Ground-state phase diagram of the hard-core lattice gas on the edge-centred cubic lattice

The infinite edge-centred cubic lattice consists of the integer points (x, y, z) with no odd coordinate (type A) or one (type B), with metric R² = x² + y² + z². Each site has an occupation n = 0 or 1, and H = Σ V nᵢnⱼ − Σ μ nᵢ, counting each pair once, with couplings labelled by symmetry class. No two particles may form a pair of class 1 or 2.

class | R² | example | pairs per site
1 | 1 | (0,0,0) to (1,0,0), A–B | 3/2
2 | 2 | (1,0,0) to (0,1,0), B–B | 3
3 | 4 | (0,1,0) to (2,1,0), B–B, no site at its midpoint | 3/2
3′ | 4 | (0,0,0) to (2,0,0), A–A | 3/4

Bound the ground-state energy per site, E₀, for all real V₃, V₃′, μ_A and μ_B.

With spatial averages θ = ⟨n⟩ and P = ⟨nᵢnⱼ⟩, the energy per site is E = −(1/4)μ_A θ_A − (3/4)μ_B θ_B + (3/2)V₃P₃ + (3/4)V₃′P₃′. An inequality that holds in every state of a small cluster can be averaged over all the cluster's symmetry images. That makes it a linear constraint on these moments in any configuration, periodic or not. Below, a, b, c, … are the values on a cluster's sites, in order, and brackets give the classes of their pairs.

On the pair a (0,1,0), b (2,1,0) [types BB; in class 3], L₁ = ⟨b(1−a)⟩ = θ_B − P₃ ≥ 0.
On (0,0,0), (2,0,0) [types AA; in class 3′], L₂ = ⟨b(1−a)⟩ = θ_A − P₃′ ≥ 0.
On the tetrahedron a (0,0,0), b (1,0,0), c (0,1,0), d (0,0,1) [types ABBB; all pairs excluded], only one particle fits, so L₃ = 1 − θ_A − 3θ_B ≥ 0.
On a (0,0,0), b (1,0,0), c (2,0,0), d (1,2,0) [types ABAB; ab, bc excluded; bd in class 3; ac in 3′; ad, cd in a further class 4, with R² = 5], the integer N = a+b+c−d has ⟨N⟩ = 2θ_A and ⟨N²⟩ = 2θ_A + 2θ_B − 2P₃ + 2P₃′ − 4P₄, so N(N−1) ≥ 0 gives θ_B − P₃ + P₃′ − 2P₄ ≥ 0. On a (0,0,0), b (1,0,0), c (2,0,0), d (0,1,0), e (0,0,1) [types ABABB; ab, ad, ae, bc, bd, be, de excluded; ac in 3′; cd, ce in 4], N = a+b+c+d+e has ⟨N⟩ = 2θ_A + 3θ_B and ⟨N²⟩ = 2θ_A + 3θ_B + 2P₃′ + 4P₄, so (N−1)(N−2) ≥ 0 gives 1 − 2θ_A − 3θ_B + P₃′ + 2P₄ ≥ 0. Adding these two cancels P₄ and leaves L₄ = 1 − 2θ_A − 2θ_B − P₃ + 2P₃′ ≥ 0.
On the tetrahedron a (0,0,0), b (2,0,0), c (0,1,0), d (0,0,1) [types AABB; ac, ad, cd excluded; ab in 3′; bc, bd in 4], N = a−b+c+d has ⟨N⟩ = 2θ_B and ⟨N²⟩ = 2θ_A + 2θ_B − 2P₃′ − 4P₄, so N(N−1) ≥ 0 gives θ_A − P₃′ − 2P₄ ≥ 0. On a (0,0,0), b (1,0,0), c (0,1,0), d (2,1,0), e (1,2,0) [types ABBBB; ab, ac, bc, bd, ce, de excluded; be, cd in 3; ad, ae in 4], N = a+b+c+d+e has ⟨N⟩ = θ_A + 4θ_B and ⟨N²⟩ = θ_A + 4θ_B + 4P₃ + 4P₄, so (N−1)(N−2) ≥ 0 gives 1 − θ_A − 4θ_B + 2P₃ + 2P₄ ≥ 0. Adding these two cancels P₄ and leaves L₅ = 1 − 4θ_B + 2P₃ − P₃′ ≥ 0.
On a (0,0,0), b (1,0,0), c (2,0,0), d (2,1,0), e (1,2,0), f (0,0,1) [types ABABBB; ab, af, bc, bd, bf, cd, de excluded; be in 3; ac in 3′; ad, ae, ce, cf in 4; df, ef in a further class 5, with R² = 6], N = a+2b+c+d−e+f has ⟨N⟩ = 2θ_A + 3θ_B and ⟨N²⟩ = 2θ_A + 7θ_B − 4P₃ + 2P₃′, so (N−1)(N−2) ≥ 0 gives L₆ = 1 − 2θ_A − θ_B − 2P₃ + P₃′ ≥ 0.

These, with the obvious P₃ ≥ 0 and P₃′ ≥ 0, enclose a polytope with 8 vertices. As E is linear, its least value at a vertex bounds E₀ from below.

vertex | k with Lₖ = 0 | θ_A | θ_B | P₃ | P₃′ | E
I | 1, 2, 3, 5, 6 | 1 | 0 | 0 | 1 | (3V₃′ − μ_A)/4
II | 1, 2, 3, 4, 6 | 0 | 1/3 | 1/3 | 0 | (2V₃ − μ_B)/4
III | 1, 2 | 0 | 0 | 0 | 0 | 0
IV | 3, 4, 6 | 1/2 | 1/6 | 0 | 1/6 | (V₃′ − μ_A − μ_B)/8
V | 1, 4, 6 | 1/2 | 0 | 0 | 0 | −μ_A/8
VI | 2, 3, 5 | 0 | 1/3 | 1/6 | 0 | (V₃ − μ_B)/4
VII | 3, 4, 5 | 1/4 | 1/4 | 0 | 0 | (−μ_A − 3μ_B)/16
VIII | 2, 5 | 0 | 1/4 | 0 | 0 | −3μ_B/16

Periodic structures realize these:
I: particles on type A and vacancies on type B.
II: particles only where z ≡ 1 mod 2 (4-site cell, space group P4/mmm).
III: the empty lattice.
IV: particles only where 2x + y + z ≡ 0 mod 4 (8-site cell, space group P4/mmm).
V: particles only where x + y + z ≡ 0 mod 4 (8-site cell, space group Fm-3m).
VI: particles only at (0,1,0), (1,0,2), with periods (2,0,0), (0,2,0), (0,0,4) (8-site cell, space group P4₂/mmc).
VII: particles only at (0,0,0), (1,2,0), (3,2,0), (2,0,1), (0,1,2), (2,2,2), (0,3,2), (2,0,3), with periods (4,0,0), (0,4,0), (0,0,4) (32-site cell, space group Pm-3n).
VIII: particles only at (2,1,0), (2,3,0), (0,0,1), (1,2,2), (3,2,2), (0,0,3), with periods (4,0,0), (0,4,0), (0,0,4) (32-site cell, space group Pm-3n).

As all 8 are realized, the bound is always exact. A realized vertex is a ground state wherever no adjacent vertex (in brackets) is lower, for example:
VI: 3V₃′ + μ_B ≥ V₃ + μ_A (I), V₃ ≥ 0 (II), μ_B ≥ 4V₃ + μ_A (VII), μ_B ≥ 4V₃ (VIII).
VII: 4V₃′ + μ_B ≥ μ_A (I), 8V₃ + μ_A ≥ μ_B (II), 2V₃′ + μ_B ≥ μ_A (IV), 3μ_B ≥ μ_A (V), 4V₃ + μ_A ≥ μ_B (VI), μ_A ≥ 0 (VIII).
VIII: 12V₃′ + 3μ_B ≥ 4μ_A (I), μ_B ≥ 0 (III), 4V₃ ≥ μ_B (VI), μ_A ≤ 0 (VII).

The last table starts from the box in which each moment has its own range, and admits the Lₖ by cluster size. It counts the region's vertices and those that a structure realizes. The searches whose results were kept took 0.2 s, with candidate clusters and inequalities already listed.

inequalities | vertices | realized | relative volume
none | 16 | 2 | 329
up to 2 sites | 9 | 2 | 82.3
up to 4 sites | 5 | 3 | 1.52
up to 5 sites | 8 | 7 | 1.19
up to 6 sites | 8 | 8 | 1.00